Bounds on the spread of a 12a′ hole in HSK

HSK lies in the yz plane, with z pointing from S to K and H on the +y side. It has S–H = 1.36 Å, S–K = 2.84 Å and ∠HSK = 94°. Ĥ is the Coulomb Hamiltonian of 8 electrons (28 more are frozen) in 8 orbitals: 12a′² 13a′² 14a′² 4a″² of Hartree–Fock (RHF) in def2-TZVP, and the span of their 4 most occupied MP2 natural virtuals. Its rounded integrals define a finite-basis problem, not the continuum one. Energies are in eV, with totals counted from E(RHF) = −997.316 Eh. The Fock levels are 12a′ −22.04 (75% on S), 13a′ −11.42 (69% on S), 14a′ −7.47 (96% on S), 4a″ −7.17 (97% on S), 15a′ 11.74 (51% on S), 5a″ 16.48, 16a′ 16.59 and 17a′ 18.12. Percentages are uncertified weights of orbitals on atoms and, below, of vectors in excitations i → a of the RHF determinant (only the largest are listed).

ψ is the lowest of 924 ¹A′ states (in Cs). An electron is suddenly removed from 12a′. Bound the probability F(t) that the ion is left less than t above ψ, from k Lanczos steps on the normalized hole state. Their diagonal and off-diagonal elements a_k and b_k are fixed by its first 2k energy moments (ψ comes from an untimed, verified diagonalization). Bounds are rounded outwards. Widths are taken from the printed bounds; other table entries, intermediate steps and diagnostics use unrounded values.

The 12a′ spin orbital has occupation 0.9982, and its hole spreads over 1204 ²A′ states with mean a₁ = 22.061, against Koopmans' 22.04. The variance, b₁² = 4.845², is 22% 13a′² → 15a′, 18% 13a′ 14a′ → 16a′ and 15% 14a′ 4a″ → 5a″. By Cantelli, F(14) ≤ 4.845²/(4.845² + 8.061²) ≈ 0.266 and F(38) ≥ 15.939²/(4.845² + 15.939²) ≈ 0.915.

With a₂ = 27.815 and b₂ = 10.225, the orthonormal polynomials at t = 26 are p₁ = 3.939/4.845 = 0.8130 and p₂ = (−1.815×0.8130 − 4.845)/10.225 = −0.6182. So a line at 26 can hold at most 1/(1 + 0.8130² + 0.6182²) ≈ 0.490. It does so when the Lanczos matrix is extended to 3×3 with the diagonal element 26 − 10.225×0.8130/(−0.6182) ≈ 39.4, which gives the rounded weights 0.4993 at 17.7, 0.4894 at 26 and 0.0112 at 45.7. By the Chebyshev–Markov–Stieltjes inequalities, its weight below t, without and with that line, encloses the true one: F(26) is in [0.499, 0.989]. No gap is needed.

The chain goes on with (a, b) = (49.0, 14.9), (46.5, 24.4), …, and 32 steps take 45 ms. The table bounds F(t), and its last row the most that any cell of a fine partition of the energy axis can hold:
t | k = 1 | k = 2 | k = 4 | k = 8 | k = 16 | k = 32
14 | [0, 0.266] | [0, 0.145] | [0, 0.041] | [0, 0.030] | [0.001, 0.011] | [0.003, 0.004]
18 | [0, 0.588] | [0, 0.553] | [0, 0.547] | [0.003, 0.507] | [0.021, 0.443] | [0.237, 0.263]
20 | [0, 0.847] | [0.001, 0.833] | [0.147, 0.695] | [0.244, 0.655] | [0.302, 0.633] | [0.542, 0.607]
22 | [0, 1] | [0.108, 0.930] | [0.337, 0.780] | [0.442, 0.707] | [0.521, 0.666] | [0.600, 0.620]
24 | [0.137, 1] | [0.321, 0.968] | [0.440, 0.887] | [0.517, 0.792] | [0.593, 0.701] | [0.613, 0.660]
26 | [0.397, 1] | [0.499, 0.989] | [0.522, 0.977] | [0.567, 0.929] | [0.619, 0.817] | [0.643, 0.765]
30 | [0.728, 1] | [0.729, 1] | [0.803, 0.998] | [0.855, 0.997] | [0.918, 0.994] | [0.960, 0.990]
38 | [0.915, 1] | [0.949, 1] | [0.973, 1] | [0.986, 0.998] | [0.991, 0.997] | [0.992, 0.996]
any one line | ≤ 1 | ≤ 0.87 | ≤ 0.62 | ≤ 0.59 | ≤ 0.44 | ≤ 0.35

Diagonalization (uncertified) finds the main lines 0.19 at 17.36 (65% 14a′² → 15a′), 0.097 at 19.39 (61% 13a′ 14a′ → 15a′), 0.25 at 19.64 (29% 13a′ 14a′ → 15a′) and 0.14 at 28.15 (17% 13a′ 14a′ → 16a′). At k = 16, the moments prove that no state of the ion holds half of the 12a′ hole, so the orbital picture fails for it.

For each hole, the same bounds on F at a window's two ends bound the weight in it:
hole | occupation | a₁ | b₁ | k | heaviest Ritz line | window | weight in it
12a′ | 0.998 | 22.06 | 4.85 | 32 | 0.344 at 19.57 | 18 to 22 | [0.338, 0.382]
13a′ | 0.984 | 11.95 | 4.38 | 32 | 0.956 at 11.15 | 9 to 13 | [0.956, 0.957]
14a′ | 0.983 | 8.06 | 4.30 | 32 | 0.973 at 7.39 | 5 to 9 | [0.972, 0.973]
4a″ | 0.987 | 7.60 | 3.86 | 32 | 0.978 at 7.04 | 5 to 9 | [0.977, 0.979]